Electron capture from Li²⁺ (n = 2) into Al¹²⁺ (n = 7)

An electron in ℝ³ has H = −½Δ − 13/r_A − 3/r_B in atomic units, with A and B fixed R apart. In ξ = (r_A+r_B)/R and η = (r_B−r_A)/R, the level 7hσ of AlLi¹⁵⁺ has axial angular momentum m = 0, one node in ξ and 5 nodes in η, and 8iσ has one more in η (the names are those of the united atom). How close do their energies E come for 10 ≤ R ≤ 17?

Bounds are rounded outwards (lower ones down, upper ones up). Percentages and the tables' bounds on the gap come from the printed numbers.

A's n = 7 parabolic state with n₁ = 1, n₂ = 5 has E ≈ −169/98 − 3/R − 126/(13R²) − 3528/(169R³), and B's n = 2 state with n₂ = 0 has E ≈ −9/8 − 13/R + 13/R² − 26/(3R³). To order 1/R these uncertified curves meet at 10/(235/392) = 16.7, and with all their terms at 13.8. Their combinations have 5 + 0 = 5 or 6 nodes in η.

With E = −2p²/R², 2r_Ar_B(H−E) is the sum of X = −∂(ξ²−1)∂ + p²(ξ²−1) − 16Rξ on ξ > 1 and Y = −∂(1−η²)∂ + p²(1−η²) − 10Rη on |η| < 1. Both levels use X's second eigenvalue α, with Y's sixth or seventh β. Those never coincide, so 7hσ and 8iσ can't cross. As α + β grows with p and vanishes at a level, the level is above a trial energy exactly when α + β > 0 there. On Laguerre and Legendre series, X and Y are diagonal plus a sum of squares. Dropping the squares beyond a cut gives exact floors under α and β, and zeroing the coefficients beyond it gives ceilings.
At R = 13.8905 and p = 13.8905, 7hσ has α ≤ −159.782 and β ≤ 159.779, so α + β ≤ −0.003, and 8iσ has α ≥ −159.783 and β ≥ 159.785, so α + β ≥ 0.002. In Y, 192.9(1−η²) − 138.9η crests at η = −0.36 with the value 217.9, 58.1 above 7hσ's β ≈ 159.8, so the electron has to tunnel from B to A.

At 13.8905, cuts at N Laguerre and L Legendre terms give:
N | L | 7hσ | 8iσ | apart by at least | time
3 | 16 | [−2.75, −1.99] | [−2.09, −1.89] | overlap | 10 ms
3 | 18 | [−2.11, −1.99] | [−2.06, −1.97] | overlap | 10 ms
4 | 20 | [−2.014, −1.999] | [−2.001, −1.996] | overlap | 9 ms
4 | 23 | [−2.00062, −2.00000] | [−2.00039, −1.99987] | overlap | 10 ms
5 | 26 | [−2.000060, −2.000056] | [−1.999938, −1.999934] | 0.000118 | 10 ms
6 | 26 | [−2.000058, −2.000056] | [−1.999936, −1.999935] | 0.00012 | 10 ms

From 10 to 17 the two trade places. The last column has each one's probability (uncertified) of being on B's side of the crest in Y's potential.
R | 7hσ | 8iσ | gap ≤ | on B
10 | [−2.32, −2.31] | [−2.16, −2.15] | 0.17 | >0.99, 0.01
13.885 | [−2.00034, −2.00033] | [−2.00012, −2.00011] | 0.00023 | 0.92, 0.08
13.888 | [−2.00018, −2.00017] | [−2.00003, −2.00002] | 0.00016 | 0.78, 0.22
13.8905 | [−2.0000568, −2.0000567] | [−1.9999353, −1.9999352] | 0.000122 | 0.49, 0.51
13.893 | [−1.99997, −1.99996] | [−1.99982, −1.99981] | 0.00016 | 0.20, 0.80
13.897 | [−1.99986, −1.99985] | [−1.99960, −1.99959] | 0.00027 | 0.06, 0.94
17 | [−1.940, −1.939] | [−1.849, −1.848] | 0.092 | <0.01, >0.99

A table says nothing between its rows, but the product RE falls as R grows, by the virial theorem. So on a stretch [x, y] the gap is at least (y × 8iσ's floor at y − x × 7hσ's ceiling at x)/y. For instance,
on [16.27, 17], (16.27×1.951 − 17×1.849)/17 ≥ 0.0182;
on [15.71, 16.27], (15.71×1.96 − 16.27×1.879)/16.27 ≥ 0.0135;
on [15.29, 15.71], (15.29×1.968 − 15.71×1.905)/15.71 ≥ 0.0103;
on [13.89077, 13.89118], (13.89077×2.000045 − 13.89118×1.999906)/13.89118 ≥ 7.99×10⁻⁵;
on [13.89037, 13.89077], (13.89037×2.000062 − 13.89077×1.999924)/13.89077 ≥ 8.04×10⁻⁵;
on [13.88997, 13.89037], (13.88997×2.000079 − 13.89037×1.999941)/13.89037 ≥ 8.04×10⁻⁵;
on [10.87, 11.56], (10.87×2.225 − 11.56×2.075)/11.56 ≥ 0.0171;
on [10, 10.87], (10×2.31 − 10.87×2.11)/10.87 ≥ 0.0151.
69 stretches prove a gap of at least 7.00×10⁻⁵, 102 stretches (1.9 s) prove 0.000110, and 202 stretches (2.9 s) prove 0.000120. So the least gap is in [0.000120, 0.000122], which fixes it to 1.7%; its top end is 0.011% of Li²⁺'s n = 2 binding energy.

The slopes of the two series differ by 10/R² − 45.4/R³ − 36.6/R⁴ = 0.0339 at R = 13.9. With that, Landau–Zener theory (no bound) gives even odds of capture in one passage at the radial speed π(0.000122)²/(2 ln 2 × 0.0339) = 9.9×10⁻⁷.